The vorticity at which a superconducting ring nucleates in a uniform field

The linearized Ginzburg–Landau operator H = (−i∇ − A)² acts on the continuum ring 2/3 < r < 1, with ∂ψ/∂r = 0 at r = 2/3 and ∂ψ/∂r = 0 at r = 1. The field is B = 6, in the hole too, plus a line of 0.5 flux quanta at the centre, so A_φ = 0.5/r + 3r. Which angular factor e^(imφ) has the lowest level E, and what is E?

Bounds, including those on the potential, are rounded outwards (lower ones down, upper ones up). Gaps come from the printed numbers.

The enclosed flux is Φ = 0.5 + 3r² quanta, and sector m has the potential (m − Φ)²/r². Since 11/6 ≤ Φ ≤ 3.5, any m < 1 or m > 4 has a higher potential everywhere than the nearer of those two, and can't be lowest. Put r = 2/3 + (1/3)x and call the radial function f(x). For f > 0 obeying the boundary conditions, a sector's lowest level lies within the range of Hf/f (Barta). When its numerator and denominator are expanded in x^j(1 − x)^(n − j), with n the larger degree, Hf/f is a weighted mean of the ratios of their coefficients. Numerical solutions suggest separating the sectors at 0.71.

The potential alone exceeds 1.5 for m = 1.

m = 3: Hf = [−(144 + 144x + 36x²)f″ − (72 + 36x)f′ + (49 − 112x + 36x² + 32x³ + 4x⁴)f]/(16 + 16x + 4x²), with f′(1) = 0 and f′(0) = 0.
  f = 42 + 6x² − 9x³ + 5x⁴ − x⁵, f′ = 12x − 27x² + 20x³ − 5x⁴,
  Hf/f = (330 + 480x + 2022x² − 4053x³ + 1997x⁴ + 159x⁵ + 28x⁶ + 88x⁷ − 12x⁸ − 4x⁹)/(672 + 672x + 264x² − 48x³ − 40x⁴ + 28x⁵ + 4x⁶ − 4x⁷).
The ratios are 330/672 ≈ 0.49, 3450/6720 ≈ 0.51, 17742/29832 ≈ 0.59, 51261/77064 ≈ 0.67, 88601/127520 ≈ 0.69, 95299/140060 ≈ 0.68, 64944/102076 ≈ 0.64, 28083/47608 ≈ 0.59, 7515/12900 ≈ 0.58, 1035/1548 ≈ 0.67, all below 0.71.

m = 2: Hf = [−(144 + 144x + 36x²)f″ − (72 + 36x)f′ + (1 − 16x + 60x² + 32x³ + 4x⁴)f]/(16 + 16x + 4x²).
  f = 48 − 2x² + x⁴, f′ = −4x + 4x³,
  Hf/f = (624 + 96x + 1438x² − 448x³ − 503x⁴ − 80x⁵ + 52x⁶ + 32x⁷ + 4x⁸)/(768 + 768x + 160x² − 32x³ + 8x⁴ + 16x⁵ + 4x⁶).
The ratios are 624/768 ≈ 0.813, 5088/6912 ≈ 0.736, 19582/27040 ≈ 0.724, 45140/60064 ≈ 0.752, 65867/82888 ≈ 0.795, 60492/72816 ≈ 0.831, 33372/39812 ≈ 0.838, 9936/12408 ≈ 0.801, 1215/1692 ≈ 0.718, all above 0.71.

m = 4: Hf = [−(144 + 144x + 36x²)f″ − (72 + 36x)f′ + (169 − 208x + 12x² + 32x³ + 4x⁴)f]/(16 + 16x + 4x²).
  f = 7 + 3x² − 2x³, f′ = 6x − 6x²,
  Hf/f = (319 − 1024x + 2319x² − 90x³ + 480x⁴ + 72x⁵ − 52x⁶ − 8x⁷)/(112 + 112x + 76x² + 16x³ − 20x⁴ − 8x⁵).
The ratios are 319/112 ≈ 2.85, 1209/896 ≈ 1.35, 2874/3100 ≈ 0.93, 7310/5996 ≈ 1.22, 13995/6964 ≈ 2.01, 15501/4820 ≈ 3.22, 8856/1824 ≈ 4.86, 2016/288 ≈ 7.00, all above 0.71.

So the ground state has m = 3. Polynomials fitted to flatten Hf/f about the numerical energies, checked exactly, for it and for m = 2, which lies about 0.162 higher:
degree | E ≥ | E ≤ | m = 2 level ≥ | ≤ | E's gap/splitting | seconds
3 | 0.1 | 1.8 | 0.60 | 1.18 | 10 | 0.009
4 | 0.50 | 0.75 | 0.742 | 0.819 | 1.5 | 0.009
6 | 0.6140 | 0.6206 | 0.77880 | 0.77969 | 0.041 | 0.01
8 | 0.61716 | 0.61734 | 0.779220 | 0.779247 | 0.0011 | 0.02
11 | 0.61724889 | 0.61724934 | 0.779233491 | 0.779233547 | 2.8e-6 | 0.04

The candidate sectors' lowest levels are about 3.845 (m = 1), 0.779 (m = 2), 0.617 (m = 3) and 3.298 (m = 4). The commutator bound H ≥ B would claim 6, which is false here: it omits a boundary term.

The lowest sector as B is scaled, with the flux line fixed:
factor | m | lower | upper
0.3 | 1 | 0.0498 | 0.0499
0.55 | 2 | 0.2992 | 0.2993
0.85 | 2 | 0.3296 | 0.3297
1 | 3 | 0.6172 | 0.6173
1.1 | 3 | 0.4858 | 0.4859
So E is lower at factor 1.1 than at 1, although the field is stronger.